12 repelling beads joined by 14 springs into two beads bridged by strands of 3, 3, 3 and 5 springs

Classical beads a to l move in three dimensions. Each of the springs ab, af, ah, al, bc, cd, de, dg, di, ef, gh, ij, jk, kl has the energy r²/2, and each of the 66 pairs of beads adds 1/r², r being their distance. Springs can cross. Enclose the lowest energy E₀.

Bounds are rounded outwards (lower ones down, upper ones up), the best c down, and energies in other dimensions up. Unless stated otherwise, gaps come from the printed bounds.

For any w > 0, 1/r² ≥ m(w) − wr²/2 with m = √(2w), and equality at w = 2/r⁴. Giving each pair a weight w leaves Σ m(w) plus a quadratic form in the positions, with the matrix Ω = L − L(w), where L is the springs' graph Laplacian and L(w) that of the weights. So Ω ⪰ 0 proves E₀ ≥ Σ m(w).

Equal weights. The degrees are 4, 2, 2, 4, 2, 2, 2, 2, 2, 2, 2, 2, and det(λ − L) = λ(λ − 1)²(λ − 2)(λ − 3)²(λ³ − 8λ² + 16λ − 6)(λ³ − 10λ² + 28λ − 18). Its lowest nonzero root, 0.48586, must cover the eigenvalue 12w of L(w), so w = 0.04048 (rounded down) and E₀ ≥ 18.77.

Paths. There are 14, 22, 22, 8 pairs at graph distances D = 1, 2, 3, 4. Try w = c/D⁴. By Cauchy–Schwarz a pair's r² is at most D times the sum of r² along a shortest path, so it loads each spring there by c/D³, shared equally among such paths. The loads, divided by c, are
al di: 1 + 4/8 + 7/27 + 4/64 = 1.8218
ab af ah cd de dg: 1 + 4/8 + (13/3)/27 + (3/2)/64 = 1.6839
ij kl: 1 + 2/8 + 5/27 + (7/2)/64 = 1.4899
bc ef gh: 1 + 2/8 + (13/3)/27 + (3/2)/64 = 1.4339
jk: 1 + 2/8 + 3/27 + (7/2)/64 = 1.4158
Loads up to 1 keep Ω ⪰ 0, so c ≈ 0.5489. The unrounded c gives m ≈ 1.0478, 0.2619, 0.1164, 0.0655 and E₀ ≥ 23.51. Testing Ω directly allows c = 0.6717, for 26.01.

Free weights. E is convex in the Gram matrix of the beads, so its minimum in 11 dimensions is easy to find, and its unrounded distances give the best w, here rounded down.
pairs | D | r | w | m | r in 3D
ab af ah cd de dg | 1 | 1.456 | 0.445 | 0.9434 | 1.45–1.48
al di | 1 | 1.499 | 0.396 | 0.8899 | 1.52
bc ef gh | 1 | 1.353 | 0.596 | 1.0918 | 1.35–1.37
ij kl | 1 | 1.372 | 0.565 | 1.0630 | 1.38
jk | 1 | 1.350 | 0.602 | 1.0973 | 1.36
ac ae ag bd df dh | 2 | 2.306 | 0.0706 | 0.3758 | 2.30–2.33
ak dj | 2 | 2.635 | 0.0414 | 0.2877 | 2.65
bf bh ce cg eg fh | 2 | 2.215 | 0.0831 | 0.4077 | 1.94–2.72
bl ci ei fl gi hl | 2 | 2.464 | 0.0542 | 0.3292 | 2.18–2.99
ik jl | 2 | 2.420 | 0.0582 | 0.3412 | 2.44
ad | 3 | 2.364 | 0.064 | 0.3578 | 2.36
aj dk | 3 | 3.183 | 0.0194 | 0.1970 | 3.20
be bg cf ch eh fg | 3 | 2.596 | 0.044 | 0.2966 | 2.37–3.04
bi cl el fi gl hi | 3 | 3.171 | 0.0197 | 0.1985 | 2.96–3.61
bk cj ej fk gj hk | 3 | 3.321 | 0.0164 | 0.1811 | 2.95–4.00
il | 3 | 2.947 | 0.0265 | 0.2302 | 2.98
ai dl | 4 | 3.035 | 0.0235 | 0.2168 | 3.06
bj ck ek fj gk hj | 4 | 3.585 | 0.0121 | 0.1556 | 3.25–4.23
Ω has the diagonal 1.909, 0.532, 0.532, 1.909, 0.532, 0.532, 0.532, 0.532, 0.709, 0.629, 0.629, 0.709, and exact elimination finds only the positive pivots 1.91, 0.370, 0.132, 0.250, 0.342, 0.003, 0.308, 0.002, 0.110, 0.007, 0.005. So E₀ ≥ 28.27. Weights of 14 digits (0.01 s) give 28.29, and with the best of 150 descents in 3D,
28.29 ≤ E₀ ≤ 28.66.

Relative to the upper bound, the gap is 35% with equal weights, 18% with paths, 9.2% with the best c and 1.3% with free weights. The relaxed optimum spans 4 dimensions (numerically), with Σx² = 16.8, 10.8, 4.91, 4.91 along its principal axes. The trial has Σx² = 19.5, 10.9, 7.42. Of the gap, from unrounded values, 0.1% is the quadratic form Ω, and the tangents lose 99.9%, led by the rows of bf (34.7%), bl (24.5%) and be (13.4%). The best energies found in 1D (57.44) and in 2D (31.94) obey the same bound.